Shifting the density of three strictly correlated atoms on 7 sites of a face-centred cubic lattice

A finite lattice model has three atoms, at most one per site. With coordinates in units of 1/√2, the sites are A (0,0,0), B (1,1,0), C (1,0,1), D (0,1,1), E (2,1,1), F (0,0,2), G (1,1,2). The soft-core pair energy 100/(1 + r⁶/64) is rounded to w = 98, 89, 70 at squared distances r² = 1, 2, 3. For 0 ≤ x ≤ 0.5 the mean occupations are ρ = A 0.4, B 1 − x, C 0.4, D 0.4, E 0.5 − x, F 0.1 + x, G 0.2 + x. A plan is a mixture of configurations (lists of occupied sites) with these means, and V(x) is the least mean repulsion of any plan.

The pair energies are
   B  C  D  E  F  G
A 98 98 98 70 89 70
B    98 98 98 70 89
C       98 98 98 98
D          89 98 98
E             70 98
F                98

Lower bounds. For a potential u on the sites, let c be the least of repulsion minus summed u over the 35 configurations. Averaging over a plan gives V(x) ≥ c + Σ u_i ρ_i(x), a line of slope u_F + u_G − u_B − u_E. Each u below is optimal at the stated x, and a configuration that attains c is in brackets.
1. At x = 0, u = (28, 66, 56, 47, 47, 0, 38) has c = 266 − 141 = 125 (ABE) and Σuρ = 149.5 − 75x, so V ≥ 274.5 − 75x.
2. At x = 0.5, u = (9, 9, 37, 37, 0, 28, 28) has c = 266 − 74 = 192 (ACG) and Σuρ = 50.6 + 47x, so V ≥ 242.6 + 47x.
3. Lines 1 and 2 cross at x ≈ 0.26, where u = (0, 19, 28, 28, 0, 0, 19) has c = 257 − 38 = 219 (ABG) and Σuρ = 45.2, so V ≥ 264.2.
4. Lines 1 and 3 cross at x ≈ 0.14, where u = (19, 28, 37, 28, 9, 0, 9) has c = 257 − 56 = 201 (ABG) and Σuρ = 67.9 − 28x, so V ≥ 268.9 − 28x.
5. Lines 2 and 3 cross at x ≈ 0.46, where u = (0, 9, 28, 28, 0, 10, 19) has c = 266 − 47 = 219 (ACG) and Σuρ = 36.2 + 20x, so V ≥ 255.2 + 20x.
6. Lines 1 and 4 cross at x ≈ 0.12, where u = (28, 46, 46, 37, 27, 0, 18) has c = 266 − 101 = 165 (ABE) and Σuρ = 107.5 − 55x, so V ≥ 272.5 − 55x.
7. Lines 3 and 4 cross at x ≈ 0.17, where u = (10, 19, 28, 28, 0, 0, 9) has c = 257 − 38 = 219 (ABG) and Σuρ = 47.2 − 10x, so V ≥ 266.2 − 10x.

Upper bounds. At both ends, and wherever the highest line changes, a plan attains it:
x = 0: 0.3 ABE + 0.3 BCD + 0.1 ABG + 0.1 BCG + 0.1 BDE + 0.1 BEF costs 0.3·266 + 0.3·294 + 0.1·257 + 0.1·285 + 0.1·285 + 0.1·238 = 274.5.
Lines 1 and 6, x = 2/20 = 0.1: 0.4 BCD + 0.2 ABG + 0.2 BEF + 0.1 ABE + 0.1 AEG costs 0.4·294 + 0.2·257 + 0.2·238 + 0.1·266 + 0.1·238 = 267.
Lines 6 and 4, x = 3.6/27 = 2/15: 11/30 BCD + 4/15 ABG + 7/30 BEF + 1/15 AEG + 1/30 ACE + 1/30 ADE costs (11/30)·294 + (4/15)·257 + (7/30)·238 + (1/15)·238 + (1/30)·266 + (1/30)·257 = 1591/6.
Lines 4 and 7, x = 2.7/18 = 0.15: 0.35 BCD + 0.25 ABG + 0.2 BEF + 0.1 AEG + 0.05 ADE + 0.05 BCF costs 0.35·294 + 0.25·257 + 0.2·238 + 0.1·238 + 0.05·257 + 0.05·266 = 264.7.
Lines 7 and 3, x = 2/10 = 0.2: 0.3 BCD + 0.2 ABG + 0.2 BEF + 0.1 ADG + 0.1 AEG + 0.1 BCF costs 0.3·294 + 0.2·257 + 0.2·238 + 0.1·266 + 0.1·238 + 0.1·266 = 264.2.
Lines 3 and 5, x = 9/20 = 0.45: 0.35 ADG + 0.35 BCF + 0.2 BFG + 0.05 AEG + 0.05 CDG costs 0.35·266 + 0.35·266 + 0.2·257 + 0.05·238 + 0.05·294 = 264.2.
Lines 5 and 2, x = 12.6/27 = 7/15: 1/3 ADG + 0.3 BCF + 7/30 BFG + 1/15 CDG + 1/30 ACG + 1/30 AEF costs (1/3)·266 + 0.3·266 + (7/30)·257 + (1/15)·294 + (1/30)·266 + (1/30)·229 = 3968/15.
x = 0.5: 0.3 ADG + 0.3 BCF + 0.2 BFG + 0.1 AFG + 0.1 CDG costs 0.3·266 + 0.3·266 + 0.2·257 + 0.1·257 + 0.1·294 = 266.1.
Mixing neighbouring plans attains it in between, so V is exact throughout. Its greatest sag below its end-to-end chord is 7.28, and relative to that the largest gap was 128% with 2 lines, 12% with 3, 5.3% with 4 or 5 and 4.4% with 6.

At a kink two potentials are optimal, so their difference stops a combination of counts n from fluctuating:
x | slope | in every optimal plan
0.1 | −75 → −55 | 2n(AF) + n(CD) = 2
2/15 | −55 → −28 | n(F) − n(BE) = −1
0.15 | −28 → −10 | n(DFG) = 1
0.2 | −10 → 0 | n(G) − n(A) = 0
0.45 | 0 → 20 | n(F) − n(B) = 0
7/15 | 20 → 47 | n(F) − n(BE) = 0
For any bias b between −55 and −28, V(x) − bx is least at x = 2/15.